Local energies of the spin-3/2 XXZ chain with a field along z

Each site n ∈ ℤ has a spin Sₙ of length 3/2 (ħ = 1), and

H = Σₙ [SˣₙSˣₙ₊₁ + SʸₙSʸₙ₊₁ + 3 SᶻₙSᶻₙ₊₁ − 1.5 Sᶻₙ].

Bound the ground-state energy per site, e, by Barta's inequality with Jastrow functions.

Bounds are rounded outwards (lower ones down, upper ones and ⟨H⟩ up). Gaps come from the printed bounds.

Turning S₁, S₃, … by π about z leaves no positive off-diagonal element. The ground state is then nonnegative, so for any ψ > 0, e is an average of the local energy Hψ/ψ per site over configurations, and at least its minimum. For spins of length s and z component m, put ψ = φ Π √binomial(2s, s + m). A step from m to m ± 1 then contributes s ∓ m in place of a square root. Single and double arrows are m = ±½ and ±3/2.

For φ = 1 the local energy is 4.5 on the repeated pattern ⇑, −2 on ↑, −0.5 on ↓, 9 on ⇓, −6 on ⇑↓, −11.25 on ⇑⇓ and −5.5 on ⇑↑⇓, and a search of all patterns finds nothing lower than −11.25.

For φ = Πₙ u^((Sᶻₙ)²), lowering Sᶻₙ and raising Sᶻₙ₊₁ multiplies φ by u^(−2Sᶻₙ + 2Sᶻₙ₊₁ + 2) (with the values before the move).

pattern | local energy | at u = 5/3
⇑ | 4.5 | 4.5000
↑ | −2u² | −5.5556
↓ | 1.5 − 2u² | −4.0556
⇓ | 9 | 9.0000
⇑⇓ | −6.75 − 4.5u⁻⁴ | −7.3332
↑↓ | −2.75 − 0.5u⁴ | −6.6080
↑↑↓ | −11/6 − (2/3)u² − (1/3)u⁴ | −6.2572

Each piece of the local energy depends on at most two consecutive spins, so a configuration is a path through overlapping words, and the lowest is a cycle. The table shows a few, including the lowest from a search of them all, the pattern ⇑⇓, so e ≥ −7.3332.

For φ = Πₙ u^(2 SᶻₙSᶻₙ₊₁), lowering Sᶻₙ and raising Sᶻₙ₊₁ multiplies φ by u^(−2Sᶻₙ₋₁ + 2Sᶻₙ − 2Sᶻₙ₊₁ + 2Sᶻₙ₊₂ − 2).

pattern | local energy | at u = 8/11
⇑ | 4.5 | 4.5000
↑ | −2u⁻² | −3.7813
↓ | 1.5 − 2u⁻² | −2.2813
⇓ | 9 | 9.0000
⇑⇓ | −6.75 − 4.5u¹⁰ | −6.9363
↑↓ | −0.75 − 0.5u⁻⁶ − 2u² | −5.1868
⇑↓↑⇓↑↓ | −1.75 − (1/6)u⁻¹⁰ − 2u⁴ − (2/3)u⁶ | −6.4342

With words of four spins, the search finds no cycle below the pattern ⇑⇓, so e ≥ −6.9363.

For φ = Πₙ u^((Sᶻₙ)²) v^(2 SᶻₙSᶻₙ₊₁) w^(2 SᶻₙSᶻₙ₊₂), lowering Sᶻₙ and raising Sᶻₙ₊₁ multiplies φ by u^(−2Sᶻₙ + 2Sᶻₙ₊₁ + 2) v^(−2Sᶻₙ₋₁ + 2Sᶻₙ − 2Sᶻₙ₊₁ + 2Sᶻₙ₊₂ − 2) w^(−2Sᶻₙ₋₂ + 2Sᶻₙ₋₁ − 2Sᶻₙ₊₂ + 2Sᶻₙ₊₃).

pattern | local energy | at u = 22/19, v = 19/23, w = 15/14
⇑ | 4.5 | 4.5000
↑ | −2u²v⁻² | −3.9293
↓ | 1.5 − 2u²v⁻² | −2.4293
⇓ | 9 | 9.0000
⇑⇓ | −6.75 − 4.5u⁻⁴v¹⁰w⁻¹² | −6.9119
↑↓ | −0.75 − 2v²w⁻⁴ − 0.5u⁴v⁻⁶w⁴ | −5.5126
⇑↓↑⇓ | −3 − 1.125u⁻⁴v⁶w⁻⁴ − 1.5u⁻²v⁶w⁻⁸ − 0.5v⁶w⁻¹² − 0.125u⁴v⁻¹⁰w¹² | −6.8996

With words of six spins, the search finds no cycle below the pattern ⇑⇓, so e ≥ −6.9119.

A matrix-product state of bond dimension 16 gives e ≤ −6.9026. Each row below optimizes one factor for every product of z components of its type, but for the conserved total, whose factor affects only ⟨H⟩ and is tuned for that. The factors printed above were simplified, so a row of the same type can do better. A gap is the distance to −6.9026 as a fraction of |e| ≈ 6.9026.

products | factors | e ≥ | gap | some lowest patterns | ⟨H⟩ in ψ | time without ⟨H⟩
one site, degree ≤ 2 | 1 | −7.25001 | 5.0% | ⇑⇓, ↑↓ | −1.169 | 0.01 s
pairs, distance ≤ 1 | 2 | −6.916 | 0.19% | ⇑⇓, ⇑↓↑⇓↑↓ | −6.261 | 0.01 s
pairs, distance ≤ 2 | 3 | −6.9114 | 0.13% | ⇑⇓, ⇑↓↑⇓ | −6.141 | 0.04 s
pairs, distance ≤ 3 | 4 | −6.9091 | 0.094% | ⇑⇓, ⇑⇑⇓⇓, ⇑↑↓⇓⇑⇓↓↑⇑⇓ | not computed | 0.6 s
degree ≤ 4, distance ≤ 1 | 8 | −6.9082 | 0.081% | ↑, ⇑⇓, ↑↓ | −6.133 | 0.2 s
degree ≤ 4, distance ≤ 2 | 18 | −6.9058 | 0.046% | ⇑⇓, ↑↓, ⇑↑↓⇓ | −6.208 | 0.8 s

So local energies and that state give −6.9058 ≤ e ≤ −6.9026. The lower bound comes from the optimized factors of the row “degree ≤ 4, distance ≤ 2”, by a separate certificate that is not printed. For comparison, locally translation-invariant density matrices on four spins give e ≥ −6.9054 (0.3 s). Altogether, with those density matrices, −6.9054 ≤ e ≤ −6.9026.